Heat-bath dynamics of sequences of 4 letters with forbidden neighbours

Each site of an infinite chain holds one of a, b, c, d. There may be no string cd or dc. A configuration's weight has a factor 2 for each c and 3 for each d. At rate 1 each site is redrawn given all the others. Bound the generator's gap Δ in equilibrium.

All bounds are rounded outwards (lower ones down, upper ones up). The percentage width comes from the printed bounds, as does the percentage after “at least”, which is rounded down.

Minus the generator is H = Σhᵢ, with projectors hᵢ = 1 − (conditional average over site i). In each context, with a dot for that site, the odds of a:b:c:d are
1:1:2:3 in a·a a·b b·a b·b
1:1:2:0 in a·c b·c c·a c·b c·c
1:1:0:3 in a·d b·d d·a d·b d·d
1:1:0:0 in c·d d·c
The moves connect all fillings of 2 or more sites, so only constants are invariant.

Path coupling gives Δ ≥ κ if a one-site difference between two copies always heals faster, by κ, than it spreads. The same update rule extends to forbidden configurations, so the copies may pass through those. The difference heals at rate 1, and spreads at the total variation by which it shifts a neighbour's law. When the site beyond is a, b, c, d, that is:
difference | either side | worst total
a/b | 0, 0, 0, 0 | 0
a/c | 3/7, 3/7, 0, 3/5 | 6/5
a/d | 2/7, 2/7, 1/2, 0 | 1
b/c | 3/7, 3/7, 0, 3/5 | 6/5
b/d | 2/7, 2/7, 1/2, 0 | 1
c/d | 3/5, 3/5, 1/2, 3/5 | 6/5
So κ = 1 − 6/5 = −1/5, which fails.

H² is H plus anticommutators, and only nearby ones can be negative. They obey {hᵢ,hⱼ} ≥ −c(hᵢ + hⱼ), with c the largest canonical correlation below 1 between the two sites, given the rest. The leading cases, one for each nonzero value:
context | joint weights | c²
a··a | [[1,1,2,3], [1,1,2,3], [2,2,4,0], [3,3,0,9]] | 4900x² − 1569x + 36 = 0, x = 0.295
a··c | [[1,1,2,0], [1,1,2,0], [2,2,4,0], [3,3,0,0]] | 3/14
a··d | [[1,1,0,3], [1,1,0,3], [2,2,0,0], [3,3,0,9]] | 6/35
c··d | [[1,1,0,3], [1,1,0,3], [2,2,0,0], [0,0,0,0]] | 3/10
So c ≤ 0.548: H² ≥ (1 − 2c)H has coefficient −0.096 and fails.

The transfer matrix on a, b, c, d is [[1,1,2,3], [1,1,2,3], [1,1,2,0], [1,1,0,3]]. From x(x³ − 7x² + 6x + 12) = 0 its top eigenvalue is 5.519, with left vector (1, 1, 1.137, 2.382) and right (1, 1, 0.5684, 0.7940). Unrounded, these give P(aa) = 0.0399, P(ab) = 0.0399, P(ac) = 0.0454, P(ad) = 0.0951, P(ba) = 0.0399, P(bb) = 0.0399, P(bc) = 0.0454, P(bd) = 0.0951, P(ca) = 0.0454, P(cb) = 0.0454, P(cc) = 0.0516, P(da) = 0.0951, P(db) = 0.0951, P(dd) = 0.227, which add up to 1 before rounding.

Upper bounds. A test function Σₓe^(ikx)uₓ gives Δ ≤ f/S, its Dirichlet form over its variance, per site. Below, [w] is 1 where the string w occurs and 0 elsewhere. For u = [c] at k = 0, f sums probability × rate × |change|² over one direction of each move that contributes: a(c→a)a 0.01447 × 1/7 × 1; a(c→a)b 0.01447 × 1/7 × 1; a(c→a)c 0.01645 × 1/4 × 1; a(c→b)a 0.01447 × 1/7 × 1; a(c→b)b 0.01447 × 1/7 × 1; a(c→b)c 0.01645 × 1/4 × 1; a(d→c)a 0.02171 × 2/7 × 1; a(d→c)b 0.02171 × 2/7 × 1; b(c→a)a 0.01447 × 1/7 × 1; b(c→a)b 0.01447 × 1/7 × 1; b(c→a)c 0.01645 × 1/4 × 1; b(c→b)a 0.01447 × 1/7 × 1; b(c→b)b 0.01447 × 1/7 × 1; b(c→b)c 0.01645 × 1/4 × 1; b(d→c)a 0.02171 × 2/7 × 1; b(d→c)b 0.02171 × 2/7 × 1; c(c→a) 0.05160 × 1/4 × 1; c(c→b) 0.05160 × 1/4 × 1. S is the Fourier sum of the covariances at all distances, and both come from unrounded values. The best few distinct bounds from each length of string, with k the best multiple of π/2 or π/3 for each u:
u | mean | covariance at distance 0, 1, … | k | S | f | Δ ≤
[c] | 0.142 | 0.122, 0.0313, 0.0171 | 0 | 0.2434 | 0.08360 | 0.344
[d] | 0.417 | 0.243, 0.0528, 0.0315 | 0 | 0.4557 | 0.1816 | 0.399
[a] − [d] | −0.196 | 0.599, 0.0377, 0.0450 | 0 | 0.818 | 0.503 | 0.615
[c] − [d] | −0.274 | 0.484, 0.203, 0.0890 | 0 | 1.203 | 0.3148 | 0.262
[cc] | 0.0516 | 0.0489, 0.0160, 0.00411 | 0 | 0.0969 | 0.0703 | 0.726
[dd] | 0.227 | 0.175, 0.0718, 0.0156 | 0 | 0.382 | 0.280 | 0.733
Optimizing u on 2, 3, 4, 5 sites (10, 36, 128, 456 parameters, 1 s) gives Δ ≤ 0.251, 0.239, 0.239, 0.239 at k = 0.

Lower bounds. Let εₘ be the least nonzero level of m consecutive terms with the worst fixed boundary. Terms more than 1 apart commute, so their products are ≥ 0, and ‖h‖ ≤ 1. Squaring the block and adding its translates, as Knabe did, then gives Δ ≥ (mεₘ − 1)/(m − 1). Gosset and Mozgunov's weights j(m + 1 − j) on the terms give (25/21)(ε₄ − 1/5) at m = 4. A semidefinite program also finds a γ for which H² − γH splits into positive m-term pieces and positive distant products, so Δ ≥ γ.
m | largest matrix | εₘ ≥ | that boundary | Knabe | Gosset–Mozgunov | unknowns in the program | γ | seconds
2 | 14 | 0.4522 | c…d | none | none | 56 | fails (≈ −0.089) | 0.03
3 | 50 | 0.3592 | a…a | 0.0388 | 0.0822 | 932 | 0.205 | 0.5
4 | 178 | 0.3160 | a…a | 0.088 | 0.138 | – | not run | 0.1

So 0.205 ≤ Δ ≤ 0.239, a width of 14% of the upper bound. The level ε₄ exceeds Δ by at least 32%.